13 repelling beads joined by 15 springs

Classical beads a to m move in three dimensions. Each of the springs ab, al, bc, bm, cd, de, ef, fg, fm, gh, hi, ij, jk, jm, kl has the energy r²/2, and each of the 78 pairs of beads adds 1/r, r being their distance. Springs can cross. Enclose the lowest energy E₀.

Bounds are rounded outwards (lower ones down, upper ones up), the best c down, and energies in other dimensions up. Gaps come from the printed bounds.

For any w > 0, 1/r ≥ m(w) − wr²/2 with m = (3/2)w^(1/3), and equality at w = 1/r³. Giving each pair a weight w leaves Σ m(w) plus a quadratic form in the positions, with the matrix Ω = L − L(w), where L is the springs' graph Laplacian and L(w) that of the weights. So Ω ⪰ 0 proves E₀ ≥ Σ m(w).

Equal weights. The degrees are 2, 3, 2, 2, 2, 3, 2, 2, 2, 3, 2, 2, 3, and det(λ − L) = λ(λ − 2)(λ³ − 10λ² + 30λ − 26)(λ⁴ − 9λ³ + 26λ² − 26λ + 7)². Its lowest nonzero root, 0.4236, must cover the eigenvalue 13w of L(w), so w = 0.03258 (rounded down) and E₀ ≥ 37.36.

Paths. There are 15, 21, 21, 15, 6 pairs at graph distances D = 1, 2, 3, 4, 5. Try w = c/D³. By Cauchy–Schwarz a pair's r² is at most D times the sum of r² along a shortest path, so it loads each spring there by c/D², shared equally among such paths. The loads, divided by c, are
bm fm jm: 1 + 4/4 + 7/9 + 6/16 + (8/3)/25 = 3.2594
ab bc ef fg ij jk: 1 + 3/4 + (9/2)/9 + (9/2)/16 + 2/25 = 2.6113
al cd de gh hi kl: 1 + 2/4 + (5/2)/9 + (5/2)/16 + (5/3)/25 = 2.0007
Loads up to 1 keep Ω ⪰ 0, so c ≈ 0.3068. The unrounded c gives m ≈ 1.0117, 0.5058, 0.3372, 0.2529, 0.2023 and E₀ ≥ 37.88. Testing Ω directly allows c = 0.4712, for 43.71.

Free weights. E is convex in the Gram matrix of the beads, so its minimum in 12 dimensions is easy to find, and its unrounded distances give the best w, here rounded down.
pairs | D | r | w | m
ab bc ef fg ij jk | 1 | 1.440 | 0.334 | 1.04073
al cd de gh hi kl | 1 | 1.283 | 0.473 | 1.16872
bm fm jm | 1 | 1.582 | 0.252 | 0.94745
ac eg ik | 2 | 2.719 | 0.0497 | 0.55150
ak ce gi | 2 | 2.206 | 0.0931 | 0.67984
am cm em gm im km | 2 | 2.467 | 0.0666 | 0.60802
bd bl df fh hj jl | 2 | 2.483 | 0.0653 | 0.60404
bf bj fj | 2 | 2.740 | 0.0486 | 0.54740
ad cl dg eh hk il | 3 | 3.889 | 0.017 | 0.38569
af bg bi cj ej fk | 3 | 3.946 | 0.0162 | 0.37954
aj be bk cf fi gj | 3 | 2.849 | 0.0432 | 0.52632
dm hm lm | 3 | 2.862 | 0.0426 | 0.52388
ae ai cg ck ei gk | 4 | 4.272 | 0.0128 | 0.35088
ag ci ek | 4 | 4.925 | 0.00837 | 0.30456
bh dj fl | 4 | 4.444 | 0.0113 | 0.33660
dh dl hl | 4 | 4.957 | 0.00821 | 0.30260
ah ch di dk el gl | 5 | 5.105 | 0.00751 | 0.29375
Ω has the diagonal 0.866, 1.722, 0.866, 0.804, 0.866, 1.722, 0.866, 0.804, 0.866, 1.722, 0.866, 0.804, 1.717, and exact elimination finds only the positive pivots 0.866, 1.21, 0.537, 0.357, 0.337, 0.817, 0.473, 0.327, 0.293, 0.527, 0.02, 0.003. So E₀ ≥ 44.727. Weights of 14 digits (0.02 s) give 44.748847, and with the best of 150 descents in 3D,
44.748847 ≤ E₀ ≤ 44.748848.

Relative to the upper bound, the gap is 17% with equal weights, 15% with paths, 2.3% with the best c and under 0.0001% with free weights. The relaxed optimum spans 2 dimensions (numerically), with Σx² = 34.3, 34.3 along its principal axes. In a ground state the form ½ Σ Ω_ij x_i·x_j of the 14-digit weights can't exceed their gap, 1×10⁻⁶. Past its lowest 3, the eigenvalues of that Ω exceed 0.29, so the squared distances from a plane sum to at most 7×10⁻⁶. In 1D the best found is 62.435.